Partition function of an Ising spin glass on an antiprism over a 4-gon

Spins σ = ±1 on sites a to h have H = −ΣJσσ′ over 16 bonds.
J = 1: ac, ah, bd, bh, cd, df, ef, eg, fh
J = −1: ab, ag, bc, ce, de, fg, gh
Bound ln Z at kT = 2.

Bounds are rounded outwards (lower ones down, upper ones up), and the gaps between them come from the printed numbers.

As a trial state, keep only the tree ac, ag, bc, ce, de, fh, gh. Correlations multiply along it, with t = tanh(1/2) = 0.4621, so the other bonds' J⟨σσ⟩ are: ab via c, t²; ah via g, t²; bd via ce, −t³; bh via cag, −t⁴; cd via e, t²; df via ecagh, t⁶; ef via cagh, −t⁵; eg via ca, t³; fg via h, t². Gibbs–Bogoliubov adds (4t² − t⁴ − t⁵ + t⁶)/T to 8 ln 2 + 7 ln cosh(1/2), so ln Z ≥ 6.784. Retuning the tree's correlations gives 7.010, with gh moving most, to −0.80.

If a random tree contains each bond with probability ρ, then H is the mean of tree models with couplings J/ρ, and convexity bounds ln Z from above. With the three trees
ac, ag, ah, bh, de, df, eg
ab, ag, bc, cd, ce, ef, gh
ab, ac, bd, ce, ef, fg, fh
equally likely, ln Z ≤ 8 ln 2 + (10/3) ln cosh(3/4) + (11/3) ln cosh(3/2) ≤ 9.543. Over all 3,528 spanning trees, ρ is the effective resistance: 71/168 on ab, ah, bc, cd, de, ef, fg, gh; 19/42 on ac, ag, bd, bh, ce, df, eg, fh. That gives 9.373.

Any n sites can hold Σρ ≤ n − 1, and within that limit the best ρ evens out |J|/ρ. The densest part is the whole graph, with Σ|J| = 16 for seven tree bonds. So ln Z ≤ 8 ln 2 + 7 ln cosh(8/7) ≤ 9.372, whatever the signs.

Splitting Z by the relative signs of some spins merges them into one, which feels the sum of their fields. Each line bounds one branch's ln Z with its own best ρ, after any constant ΣJσσ′/T among the merged spins.
e = f: field −c + h; 1/2 + 7 ln 2 + 6 ln cosh(11/12) ≤ 7.5831
e = −f: field −c − 2d + 2g − h; −1/2 + 7 ln 2 + 6 ln cosh(5/4) ≤ 8.1665
e = f = b: field −a − 2c + d + 2h; 1/2 + 6 ln 2 + 3 ln cosh(7/6) + 2 ln cosh(1) ≤ 7.2247
e = f = −b: field a − d; 1/2 + 6 ln 2 + 2 ln cosh(3/4) + 3 ln cosh(2/3) ≤ 5.7979
e = −f = b: field −a − 2c − d + 2g; −1/2 + 6 ln 2 + 3 ln cosh(7/6) + 2 ln cosh(1) ≤ 6.2247
e = −f = −b: field a − 3d + 2g − 2h; −1/2 + 6 ln 2 + ln cosh(3/2) + 3 ln cosh(4/3) + ln cosh(1) ≤ 7.0702
e = f = b = h: field −2c + d − g; 3/2 + 5 ln 2 + 2 ln cosh(1) + 2 ln cosh(3/4) ≤ 6.350
e = f = b = −h: field −2a − 2c + d + g; −1/2 + 5 ln 2 + 2 ln cosh(5/4) + 2 ln cosh(1) ≤ 5.105
e = f = −b = h: field 2a − d − g; 1/2 + 5 ln 2 + 2 ln cosh(1) + 2 ln cosh(3/4) ≤ 5.350
e = f = −b = −h: field −d + g; 1/2 + 5 ln 2 + 4 ln cosh(5/8) ≤ 4.701
e = −f = b = h: field −2c − d + g; −1/2 + 5 ln 2 + 2 ln cosh(1) + 2 ln cosh(3/4) ≤ 4.350
e = −f = b = −h: field −2a − 2c − d + 3g; −1/2 + 5 ln 2 + 3 ln cosh(3/2) + ln cosh(1) ≤ 5.966
e = −f = −b = h: field 2a − 3d + g; −3/2 + 5 ln 2 + ln cosh(3/2) + 3 ln cosh(1) ≤ 4.123
e = −f = −b = −h: field −3d + 3g; 1/2 + 5 ln 2 + 2 ln cosh(3/2) + 2 ln cosh(3/4) ≤ 6.194
The table sums Z over these branches and those of further splits, giving each its own retuned tree for the lower bound. The spins are picked greedily for the upper bound, in an untimed search. Gaps are relative to ln Z − 8 ln 2, which by enumeration is 1.827.
spins merged | ln Z ≥ | ln Z ≤ | gap | time
ef | 7.121 | 8.610 | 81% | 0.08 s
efb | 7.237 | 8.127 | 49% | 0.1 s
efbh | 7.289 | 7.639 | 19% | 0.2 s
efbhc | 7.340 | 7.480 | 7.7% | 0.2 s

Of eight rings of 3 bonds, abh, bcd, def and efg are frustrated; of ten rings of 4 bonds, abdc, abhg, acbh, bced, cdfe and efhg are frustrated. Enumeration gives the levels −10 (×4), −6 (×36), −2 (×88), 2 (×88), … and ln Z = 7.372. Bethe's choice ρ = 1 gives 7.467. At other temperatures, without branching, ln Z is bounded as follows.
T | tree ≥ | exact | reweighted ≤
8 | 5.60 | 5.67 | 5.83
4 | 5.84 | 6.03 | 6.64
1 | 11.43 | 11.55 | 16.77
1/2 | 21.38 | 21.39 | 32.70